Positive operators on two qubits: is AB + BA ≥ 0?

X, Y, Z are Pauli matrices, and a string is a product of them. Show that A and B are nonnegative, and decide whether AB + BA ≥ 0, as it would be for numbers.
  (a) A = 7 + 3X₁ − 4Z₁ − 2Z₂; B = 4 − X₁ − 2Z₁Z₂ + Y₁Y₂
  (b) A = 4 + 2X₁ − 2Z₁ + Z₂; B = 9 + 3X₁ + 4Z₁Z₂ + 3Y₁Y₂
  (c) A = 9 + 4X₁ + 2Z₁ + 4Z₂; B = 6 − 4X₁ − Z₁Z₂ + 2Y₁Y₂
  (d) A = 7 + 4X₁ − 2Z₁ + 2Z₂; B = 6 − X₁ + 2Z₁Z₂ + 3Y₁Y₂

Bounds are rounded outwards (lower ones down, upper ones up).

(a) A sum Σ aP of mutually anticommuting strings squares to Σ a², so it is at least −√(Σ a²). Splitting the terms into such groups,
  3X₁ − 4Z₁ ≥ −√(9 + 16) = −5
  −2Z₂ ≥ −2
and A ≥ 0. Likewise
  −X₁ − 2Z₁Z₂ ≥ −√(1 + 4) = −√5
  Y₁Y₂ ≥ −1
and B ≥ 3 − √5 ≥ 0.76. If A and B commuted, that would settle it. But AB − BA = 12iY₁Z₂ + 6iZ₁Y₂ + 8iY₁ + 8iX₁Y₂ + 4iY₁X₂.

Anticommuting pairs drop out of the symmetric product: AB + BA = 50 + 10X₁ − 24Z₁ + 4X₁Z₂ − 28Z₁Z₂ + 14Y₁Y₂. The question is whether M = AB + BA = 50 + 2H is nonnegative, where H = 5X₁ − 12Z₁ + 2X₁Z₂ − 14Z₁Z₂ + 7Y₁Y₂.

Take the state (unnormalized, with Z = 1 on ↑):
  7|↑↑⟩ − |↓↑⟩ + 2|↓↓⟩ on sites 1 and 2, with ⟨X₁⟩ = ⟨X₁Z₂⟩ = −7/27, ⟨Z₁⟩ = 22/27, ⟨Y₁Y₂⟩ = −14/27, ⟨Z₁Z₂⟩ = 26/27
This gives ⟨H⟩ = 5·(−7/27) − 12·(22/27) + 2·(−7/27) − 14·(26/27) + 7·(−14/27) = −775/27 ≤ −28.7037. Then ⟨M⟩ = 50 + 2·(−775/27) = −200/27 ≤ −7.4074, so the inequality is false. M's least eigenvalue (uncertified) is about −7.458.

(b) Grouping the terms,
  2X₁ − 2Z₁ ≥ −√(4 + 4) = −2√2
  Z₂ ≥ −1
and A ≥ 3 − 2√2 ≥ 0.17. Likewise
  3X₁ + 4Z₁Z₂ ≥ −√(9 + 16) = −5
  3Y₁Y₂ ≥ −3
and B ≥ 1. But AB − BA = −16iY₁Z₂ + 12iZ₁Y₂ − 12iY₁ + 12iX₁Y₂ − 6iY₁X₂.

Now AB + BA = 84 + 60X₁ + 2Z₂ − 28Z₁ + 6X₁Z₂ + 32Z₁Z₂ + 24Y₁Y₂. The question is whether M = AB + BA = 84 + 2H is nonnegative, where H = 30X₁ + Z₂ − 14Z₁ + 3X₁Z₂ + 16Z₁Z₂ + 12Y₁Y₂.

Take the state:
  |↑↑⟩ + 5|↑↓⟩ − 2|↓↑⟩ − 2|↓↓⟩ on sites 1 and 2, with ⟨X₁⟩ = ⟨Z₂⟩ = ⟨Z₁Z₂⟩ = −12/17, ⟨Z₁⟩ = 9/17, ⟨X₁Z₂⟩ = 8/17, ⟨Y₁Y₂⟩ = −8/17
This gives ⟨H⟩ = 30·(−12/17) − 12/17 − 14·(9/17) + 3·(8/17) + 16·(−12/17) + 12·(−8/17) = −762/17 ≤ −44.8235. Then ⟨M⟩ = 84 + 2·(−762/17) = −96/17 ≤ −5.6470, so the inequality is false. M's least eigenvalue is about −6.189.

(c) Grouping the terms,
  4X₁ + 2Z₁ ≥ −√(16 + 4) = −2√5
  4Z₂ ≥ −4
and A ≥ 5 − 2√5 ≥ 0.52. Likewise
  −4X₁ + 2Y₁Y₂ ≥ −√(16 + 4) = −2√5
  −Z₁Z₂ ≥ −1
and B ≥ 5 − 2√5 ≥ 0.52. But AB − BA = 8iY₁Z₂ + 16iZ₁Y₂ − 16iY₁ − 8iX₁Y₂ − 16iY₁X₂.

Now AB + BA = 76 − 24X₁ + 44Z₂ + 16Z₁ − 32X₁Z₂ − 18Z₁Z₂ + 36Y₁Y₂. The question is whether M = AB + BA = 76 + 2H is nonnegative, where H = −12X₁ + 22Z₂ + 8Z₁ − 16X₁Z₂ − 9Z₁Z₂ + 18Y₁Y₂.

Take the state:
  2|↑↑⟩ − |↑↓⟩ + |↓↑⟩ + 6|↓↓⟩ on sites 1 and 2, with ⟨X₁⟩ = −4/21, ⟨Z₁⟩ = ⟨Z₂⟩ = −16/21, ⟨X₁Z₂⟩ = 8/21, ⟨Y₁Y₂⟩ = −13/21, ⟨Z₁Z₂⟩ = 19/21
This gives ⟨H⟩ = −12·(−4/21) + 22·(−16/21) + 8·(−16/21) − 16·(8/21) − 9·(19/21) + 18·(−13/21) = −965/21 ≤ −45.9523. Then ⟨M⟩ = 76 + 2·(−965/21) = −334/21 ≤ −15.9047, so the inequality is false. M's least eigenvalue is about −15.948.

(d) Grouping the terms,
  4X₁ − 2Z₁ ≥ −√(16 + 4) = −2√5
  2Z₂ ≥ −2
and A ≥ 5 − 2√5 ≥ 0.52. Likewise
  −X₁ + 3Y₁Y₂ ≥ −√(1 + 9) = −√10
  2Z₁Z₂ ≥ −2
and B ≥ 4 − √10 ≥ 0.83. But AB − BA = −16iY₁Z₂ + 24iZ₁Y₂ + 4iY₁ + 12iX₁Y₂ − 12iY₁X₂.

Now AB + BA = 76 + 34X₁ + 16Z₂ − 16Z₁ − 4X₁Z₂ + 28Z₁Z₂ + 42Y₁Y₂. The question is whether M = AB + BA = 76 + 2H is nonnegative, where H = 17X₁ + 8Z₂ − 8Z₁ − 2X₁Z₂ + 14Z₁Z₂ + 21Y₁Y₂.

Take the state:
  7|↑↓⟩ − 3|↓↑⟩ − 2|↓↓⟩ on sites 1 and 2, with ⟨X₁⟩ = −14/31, ⟨Z₁⟩ = 18/31, ⟨Z₂⟩ = −22/31, ⟨X₁Z₂⟩ = 14/31, ⟨Y₁Y₂⟩ = −21/31, ⟨Z₁Z₂⟩ = −27/31
This gives ⟨H⟩ = 17·(−14/31) + 8·(−22/31) − 8·(18/31) − 2·(14/31) + 14·(−27/31) + 21·(−21/31) = −1405/31 ≤ −45.3225. Then ⟨M⟩ = 76 + 2·(−1405/31) = −454/31 ≤ −14.6451, so the inequality is false. M's least eigenvalue is about −14.771.